Ground state of 22 particles with the Yukawa repulsion exp(−2r)/r on a sphere under gravity

22 identical classical particles lie on the sphere ρ² + z² = 1, each with the energy U = (1 + z) (ρ is the distance from the z axis). Each of the 231 pairs adds v = exp(−2r)/r, with r the straight-line distance. Enclose the lowest energy E₀ over all configurations.

Bounds are rounded outwards (lower ones down, upper ones up). Gaps come from the printed bounds.

The tangent in r² at r = 1.45 gives v ≥ 0.11194 − 0.035195r² (rounded outwards). All points lie in a ball of squared radius 1, so Σ_pairs r² ≤ 484, while U ≥ 0, and E₀ ≥ 8.8.

The best of 600 numerical descents (point group C3v), with its particles grouped by place on the meridian, and with distances and energies from the unrounded positions:
particles | ρ | z | azimuths φ (°) | nearest r | ΣU | Σv within
1 | 0 | 1 | – | 0.904 | 2.00 | 0
3 | 0.807 | 0.591 | 23 143 263 | 0.817 | 4.77 | 0.13
3 | 0.919 | 0.395 | 83 203 323 | 0.797 | 4.19 | 0.08
6 | 0.993 | −0.119 | 0 46 120 166 240 286 | 0.701 | 5.28 | 1.18
3 | 0.877 | −0.48 | 83 203 323 | 0.653 | 1.56 | 0.09
3 | 0.729 | −0.685 | 23 143 263 | 0.674 | 0.95 | 0.19
3 | 0.394 | −0.919 | 83 203 323 | 0.653 | 0.24 | 1.13
Pairs between rows add 19.66. The total, verified and rounded up, gives E₀ ≤ 41.45.

Let K(x, x′) = Σ_m K_m(s, s′) cos m(φ − φ′), s being the place on the meridian. If each K_m is a positive semidefinite form in a few functions of s, then Σ_ij K, with i = j included, is a sum of squares. Subtracting it and sharing the one-body terms among the pairs gives E₀ ≥ 231 min [v − 2K(x, x′) + W(x) + W(x′)] with W = [U − K(x, x)]/21. With functions adapted to the trial configuration above, a semidefinite program picks K at sampled positions, and the minimum is then bounded rigorously on small cells that cover all positions. Its dual, the relaxed optimum, is a pair distribution that no configuration need have. The table gives its (uncertified) particle count and mean z in zones cut midway between the rows above. Gaps are relative to 22a|v′(a)| = 18.6, with a = 0.701 the median nearest distance.
functions for m = 0, 1, … | relaxed optimum | lower bound | gap | seconds
5 2 2 | 0.21 at 0.96, 2.08 at 0.62, 0.63 at 0.42, 9.76 at −0.09, 0.1 at −0.51, 5.14 at −0.75, 4.08 at −0.85 | 31.81 | 52% | 4.7
6 4 3 2 1 | 0.98 at 0.95, 0.97 at 0.66, 5.49 at 0.31, 3.7 at −0.1, 3.51 at −0.45, 5.34 at −0.7, 2.01 at −0.94 | 38.87 | 14% | 6.2
9 6 5 4 3 2 1 | 0.72 at 0.95, 2.55 at 0.68, 3.03 at 0.38, 5.58 at −0.07, 4.14 at −0.45, 3.31 at −0.72, 2.67 at −0.92 | 40.98 | 2.5% | 9.3
11 9 8 7 6 5 4 3 2 1 | 0.8 at 0.95, 3.25 at 0.66, 2.87 at 0.31, 5.69 at −0.08, 3.4 at −0.47, 3.19 at −0.69, 2.8 at −0.91 | 41.29 | 0.86% | 7.5
13 12 11 10 9 8 7 6 5 4 3 2 1 | 0.68 at 0.94, 3.17 at 0.68, 3.19 at 0.32, 5.32 at −0.08, 3.6 at −0.45, 3.37 at −0.7, 2.67 at −0.91 | 41.31 | 0.75% | 16

A harmonic costs nothing on a thin ring where its own sum vanishes. On the trial's largest row, the unrounded angles give Σ_ij cos m(φ − φ′) = 0, 0, 4.45, 0, 0, 20.4, 0, 0, 27.94, 0, 0, 0.64 for m = 1 to 12. Of the best kernel's gap of 0.14 (with shares from unrounded values), 26% is the trial's Σ_ij K, led by m = 0 (11%), m = 6 (8%) and m = 3 (6%). Passing from sampled positions to whole cells loses 25%, and the rest is pairs above the minimum.

The number n of particles with z > cos(5π/32) ≈ 0.882 is 1 in the trial and 0.72 in the best kernel's relaxed optimum. Adding up the table's zones by their means would give 0.68, but the cut runs through a zone. Once n is fixed, pairs with two, one or no particles there can have separate minima. For n = 1 a new kernel gives 21 × 0.17888 + 210 × 0.17877 ≥ 41.29. One more kernel is made for n = 0 and one for n = 2 to 22 together (35 s in all), and each n takes the best bound from any kernel, the earlier ones included:
n | E, at least
0 to 2 | 41.31
3 | 41.34
4 | 41.39
5 | 41.44
6 to 22 | 41.49
Bounds above 41.45 rule out all but n = 0 to 5 for a ground state. In all, 41.31 ≤ E₀ ≤ 41.45, a gap of 0.75% against the tangent's 176%.